Weighted clusters for a Kitaev-type model in a field on the hyperoctagon lattice, K = (1, 1), h = 0.4

Spins 1/2 with Pauli matrices σ = (X, Y, Z) sit on the infinite hyperoctagon lattice (the cubic three-coordinated net (10,3)-a). Its 3D cell has twelve sites (A1 to A12), and A11(−1,0,1) is A11 shifted by (−1,0,1) cells. Each cell's 18 bonds form two symmetry classes:
class 1, K₁ = 1: x-bonds A1–A9, A4–A5, A6–A7, A8–A11(−1,0,1); y-bonds A1–A2, A3–A8, A5–A12(0,1,0), A7–A10; z-bonds A2–A6, A3–A4, A9–A12(0,0,1), A10–A11 (making chains)
class 2, K₂ = 1: x-bonds A2–A3, A10–A12; y-bonds A4–A6(−1,0,0), A9–A11(0,−1,1); z-bonds A1–A8(0,−1,0), A5–A7(−1,1,0) (making dimers)
H = Σ K σᵞᵢσᵞⱼ − h Σ (Xᵢ + Yᵢ + Zᵢ) counts each bond once, with h = 0.4. Here γ is the bond's own axis. Bound the ground-state energy per site, e.

Bounds are rounded outwards (lower ones down, upper ones up), and the levels in the term-by-term sum down. Gaps and percentages come from the printed numbers.

Let k₁, k₂ be the means of ⟨σᵞσᵞ⟩ over each class and m that of ⟨X + Y + Z⟩ over the sites. Then e = k₁ + 0.5 k₂ − 0.4 m. A symmetry that permutes the bonds' axes permutes X, Y and Z with them, by a rotation that includes time reversal if the permutation is odd. One bond is diagonal in Bell states, with levels −1, −1, 1, 1. X + Y + Z is ±√3. Term by term, e ≥ −(3/2) × 1 − 0.6929 = −2.1929.

Any state bounds e from above. These repeat a unit along the given cell vectors, perhaps with commuting or disjoint gates on top, so that interval arithmetic can evaluate them on the infinite lattice.
optimized unit | repeated by | e ≤
twelve unentangled spins | (1,0,0) (0,1,0) (0,0,1) | −0.62 + 10⁻⁶
twelve spins with 18 commuting gates exp(−iθSᶻSᶻ), one a bond, in local axes | (1,0,0) (0,1,0) (0,0,1) | −0.7929
one 12-site cluster | (1,0,0) (0,1,0) (0,0,1) | −0.8065
one 12-site cluster joined by three 4-site gates | (1,0,0) (0,1,0) (0,0,1) | −0.8269

For Anderson's cluster bound, spread one cell's total couplings, 12 for k₁, 6 for k₂ and −4.8 for m, over the matching terms in a cluster, to make an operator W. Averaged over its symmetry copies, ⟨W⟩ = 12e in the ground state, so e ≥ λ/12 for its lowest eigenvalue λ. The weights can be tuned, and other terms added with weights that cancel over equivalent places, since neither changes that average. These are five of 32 clusters tried with tuned weights, each the best trade-off of bound and simplicity in its size range, except IV, picked as a weaker contrast:
I, a class-2 bond with three of its four neighbours: A2, A3, A1, A4, A6
II, a class-2 bond with its four neighbours and one further site: A2, A3, A1, A4, A6, A8, A1(0,1,0)
III, A1 with its three neighbours and four further sites: A1, A8(0,−1,0), A2, A9, A3, A11(0,−1,1), A6, A12(0,0,1)
IV, A1 with its three neighbours and four further sites: A1, A8(0,−1,0), A2, A9, A3, A11(0,−1,1), A8, A8(1,−1,0)
V, A1 with its three neighbours and six further sites: A1, A8(0,−1,0), A2, A9, A3(0,−1,0), A11(−1,−1,1), A3, A11(0,−1,1), A6, A12(0,0,1)

The table has certified lower bounds on e, with the number of free weights in brackets. The gap is from a row's best bound to the best trial state's energy, relative to that energy's magnitude, 0.8269.
cluster | sites | bonds by class | equal weights | tuned weights | added one- and two-site terms | added three-site terms | gap | seconds
I | 5 | 3+1 | −1.1861 | −1.1390 (6) | −0.9462 (70) | −0.9415 (202) | 14% | 1
II | 7 | 4+2 | −1.1543 | −1.0970 (10) | −0.9383 (144) | not run | 13% | 5
III | 8 | 4+3 | −1.1354 | −1.0789 (6) | −0.9234 (79) | not run | 12% | 5
IV | 8 | 4+3 | −1.1800 | −1.1165 (6) | −0.9453 (61) | not run | 14% | 4
V | 10 | 6+3 | −1.1167 | −1.0587 (8) | not run | not run | 28% | 4
On III, tuned weights close 18% of the gap from −1.1354 and added one- and two-site terms 50%. The 7 sites of II beat the 8 of IV by 0.007.

Number the sites of V from 1 to 10. Each row's terms share its weight evenly.
for | terms | equal weight | mean in a ground state of that W | tuned weight
k₁ | 1–3, 1–4 | 4 | −0.452 | 6.6
k₁ | 2–5, 2–6 | 4 | −0.611 | 2.7
k₁ | 3–9, 4–10 | 4 | −0.611 | 2.7
k₂ | 1–2 | 2 | −0.452 | 3.3
k₂ | 3–7, 4–8 | 4 | −0.611 | 2.7
m | 1 | −0.48 | 0.876 | −0.8
m | 2 | −0.48 | −0.792 | −0.7
m | 3, 4 | −0.96 | −0.792 | −1.5
m | 5, 6 | −0.96 | 1.415 | −0.6
m | 7, 8 | −0.96 | 1.415 | −0.6
m | 9, 10 | −0.96 | 1.415 | −0.6
Equal weights let m be −0.792 on site 2 but 1.415 on the equivalent site 9. Tuning gives these two terms the weights −0.70 and −0.30, and both means become 0.783 in a mixture of the tuned W's lowest states. With these rounded weights, interval Cholesky factorization proves W ≥ −12.7105, so e ≥ −1.0593. The table's −1.0587 comes from a separate certificate, with the weights tuned to seven decimals.

The best lower bound is the table's entry for III with added one- and two-site terms, whose certificate isn't printed. So −0.9234 ≤ e ≤ −0.8269, which is 0.2069 to 0.3034 below the unentangled state's −0.62. Diagonalizing 12 sites with periods (1,0,0) (0,1,0) (0,0,1) gives an uncertified −0.9031.
uncertified mean | optimum of cluster III | best trial state | difference × coefficient in e
k₁ | −0.4914 | −0.4342 | 0.0572
k₂ | −0.5632 | −0.4400 | 0.0616
m | 0.3758 | 0.4320 | −0.0225
The last column adds up to 0.0963, which differs from cluster III's gap of 0.0965 owing to rounding.

Retuning cluster III, without added terms, at other values of h gives these bounds, beside its uncertified means:
h | e ≥ | k₁ | k₂ | m
0 | −0.8505 | −0.54 | −0.62 | −0.01
0.2 | −0.9412 | −0.54 | −0.56 | 0.58
0.6 | −1.2545 | −0.46 | −0.43 | 0.96
0.8 | −1.4624 | −0.40 | −0.35 | 1.11
1.2 | −1.9597 | −0.24 | −0.18 | 1.36
Used as a trial state at another h, the original ground state has energy e + (−m)(h − 0.4), which can't be below that row's bound. Since e ≤ −0.8269, h = 1.2 gives m ≤ (−1.9597 + 0.8269)/(−0.8) ≤ 1.416 and h = 0 gives m ≥ (−0.8505 + 0.8269)/0.4 ≥ −0.059.